Blume–Capel model on the honeycomb bilayer, with J₁, J₁′, J₂, h and D

The infinite honeycomb bilayer consists of the integer points (x, y, z) with z = 0 or 1 and x − y not divisible by 3, with metric R² = x² + xy + y² + z². Each site has a spin S = 0 or ±1, and H = Σ J SᵢSⱼ + Σ D Sᵢ² − Σ h Sᵢ, counting each pair once, with couplings labelled by symmetry class.

class | R² | example | pairs per site
1 | 1 | (1,0,0) to (0,1,0), Δz = 0 | 3/2
1′ | 1 | (1,0,0) to (1,0,1), Δz = ±1 | 1/2
2 | 2 | (0,1,0) to (1,0,1) | 3/2

Bound the ground-state energy per site, E₀, for (J₁, J₁′, J₂, h, D) = (−4, 2, 1, 2, 3), (3, 1, 1, 10, 1) and (10, 8, 3, 36, 6).

With spatial averages M = ⟨S⟩, Q = ⟨S²⟩ and C = ⟨SᵢSⱼ⟩, the energy per site is E = (3/2)J₁C₁ + (1/2)J₁′C₁′ + (3/2)J₂C₂ − hM + DQ. An inequality that holds in every state of a small cluster can be averaged over all the cluster's symmetry images. That makes it a linear constraint on these moments in any configuration, periodic or not. Below, a, b, c, … are the values on a cluster's sites, in order, and brackets give the classes of their pairs. Each step adds a constraint that the last optimum violates, and minimizes E again. The steps were picked from a wider search, with the final certificate known.

For (−4, 2, 1, 2, 3), E = −2M + 3Q − 6C₁ + C₁′ + (3/2)C₂. Term by term, E ≥ −21/2 at the moments (M, Q, C₁, C₁′, C₂) = (1, 0, 1, −1, −1).
On the site a (1,0,0), the integer N = a has ⟨N⟩ = M and ⟨N²⟩ = Q, so N(N−1) ≥ 0 gives L₁ = −M + Q ≥ 0. It was −1 at the last optimum; now linear programming gives E ≥ −17/2 at (0, 0, 1, −1, −1).
On (0,1,0), (1,0,1) [in class 2], (a+b)(a+b−1) ≥ 0 gives L₂ = −M + Q + C₂ ≥ 0. It was −1; now E ≥ −7 at (0, 0, 1, −1, 0).
On (1,0,0), (0,1,0) [in class 1], (b−a)(b−a−1) ≥ 0 gives L₃ = Q − C₁ ≥ 0. It was −1; now E ≥ −6 at (1, 1, 1, −1, 0).
On (1,0,0), (1,0,1) [in class 1′], (a+b)(a+b−1) ≥ 0 gives L₄ = −M + Q + C₁′ ≥ 0. It was −1; now E ≥ −11/2 at (0, 1, 1, −1, −1).
The certificate is E + 11/2 = (3/2)L₂ + L₃ + (1/2)L₄ + 5(1 − C₁) + (1/2)(1 + C₁′), in which no term is negative. From above, a search of periodic cells suggests S = −1 where z ≡ 1 mod 2; otherwise S = +1 (4-site cell). Per cell SᵢSⱼ sums to 6 over 6, −2 over 2 and −6 over 6 pairs, which matches the optimum, so E₀ = −11/2.
Relative to the ordering energy (a uniformly random configuration’s energy minus this one’s), 2 + 11/2 = 15/2, the gap went 67%, 40%, 20%, 6.7%, 0, and dropping one constraint reopens it to 13% (L₂), 13% (L₃) or 6.7% (L₄). For general couplings the multipliers are 3J₂/2 on L₂, D − h on L₃, (2h − 3J₂)/2 on L₄, (2h − 3J₁ − 2D)/2 on (1 − C₁) and (J₁′ + 3J₂ − 2h)/2 on (1 + C₁′). Varying h alone, the proof holds for 3/2 ≤ h ≤ 5/2.

For (3, 1, 1, 10, 1), E = −10M + Q + (9/2)C₁ + (1/2)C₁′ + (3/2)C₂. With L₁ to L₄, E ≥ −27/2 at (1, 1, −1, 0, 0).
On the sites of L₃, (a+b)(a+b−1) ≥ 0 gives L₅ = −M + Q + C₁ ≥ 0. It was −1; now E ≥ −9 at (1, 1, 0, 0, 0).
On the sites of L₂, (a+b−1)(a+b−2) ≥ 0 gives L₆ = 1 − 3M + Q + C₂ ≥ 0. It was −1; now E ≥ −15/2 at (1, 1, 0, 0, 1).
On the sites of L₄, (a+b−1)(a+b−2) ≥ 0 gives L₇ = 1 − 3M + Q + C₁′ ≥ 0. It was −1; now E ≥ −29/4 at (1/2, 1, −1/2, −1/2, −1/2).
On the sites of L₃, −a − b + ab ≥ −1 in all 3² states, so L₈ = 1 − 2M + C₁ ≥ 0. It was −1/2; now E ≥ −11/2 at (0, 1, −1, −1, −1).
On the right triangle a (1,0,0), b (0,1,0), c (1,0,1) [ab in class 1; ac in 1′; bc in 2], −a − 2b − c + 2b² + 2ab + ac + 2bc ≥ −1 in all 3³ states, so L₉ = 1 − 4M + 2Q + 2C₁ + C₁′ + 2C₂ ≥ 0. It was −2; now E ≥ −19/4 at (1/2, 1, 0, 0, −1/2).
On the sites of L₂, −a − b + ab ≥ −1 in all 3² states, so L₁₀ = 1 − 2M + C₂ ≥ 0. It was −1/2; now E ≥ −9/2 at (1/2, 1/2, 0, 0, 0).
The certificate is E + 9/2 = (7/2)L₈ + (1/2)L₉ + (1/2)L₁₀. Take S = −1 at (1,0,1); S = 0 at (1,0,0); otherwise S = +1, with periods (1,1,0), (−1,2,0) (4-site cell). Per cell SᵢSⱼ sums to −3 over 6, 1 over 2 and −3 over 6 pairs, and the moments are (1/4, 3/4, −1/2, 1/2, −1/2), so E₀ = −9/2.
Relative to the ordering energy, 2/3 + 9/2 = 31/6, the gap went 174%, 87%, 58%, 53%, 19%, 4.8%, 0, and dropping one constraint reopens it to 48% (L₈), 19% (L₉) or 4.8% (L₁₀). In this structure (0,2,0) and its periodic copies can each change at no cost, and no two share a term, so the residual entropy is at least (1/4) ln 2 per site.

For (10, 8, 3, 36, 6), E = −36M + 6Q + 15C₁ + 4C₁′ + (9/2)C₂. With L₁ to L₁₀, E ≥ −15 at (1/2, 1/2, 0, 0, 0).
On the square a (1,0,0), b (0,1,0), c (1,0,1), d (0,1,1) [ab, cd in 1; ac, bd in 1′; ad, bc in 2], N = a+b+c+d has ⟨N⟩ = 4M and ⟨N²⟩ = 4Q + 4C₁ + 4C₁′ + 4C₂, so (N−1)(N−2) ≥ 0 gives L₁₁ = 1 − 6M + 2Q + 2C₁ + 2C₁′ + 2C₂ ≥ 0. It was −1; now E ≥ −13 at (1/2, 1/2, 0, 1/2, 0).
The certificate is E + 13 = (3/2)L₁ + (1/2)L₂ + 11L₈ + 2L₁₁. Take S = +1 where x − y ≡ 2 mod 3; otherwise S = 0 (4-site cell). Per cell SᵢSⱼ sums to 0 over 6, 1 over 2 and 0 over 6 pairs, which matches the optimum, so E₀ = −13.
Relative to the ordering energy, 4 + 13 = 17, the gap went 12%, 0, and dropping one constraint reopens it to 0.98% (L₁), 50% (L₈) or 12% (L₁₁). Dropping just L₂ costs nothing. For general couplings the multipliers are (h + D − 3J₁ − 3J₂)/2 on L₁, (3J₁ − J₁′ + 3J₂ − h + D)/2 on L₂, (3J₁ − J₁′)/2 on L₈, (h − 3J₁ − D)/2 on L₁₀ and J₁′/4 on L₁₁. Varying h alone, the proof holds for 36 ≤ h ≤ 37.

The searches whose results were kept took 0.2 s.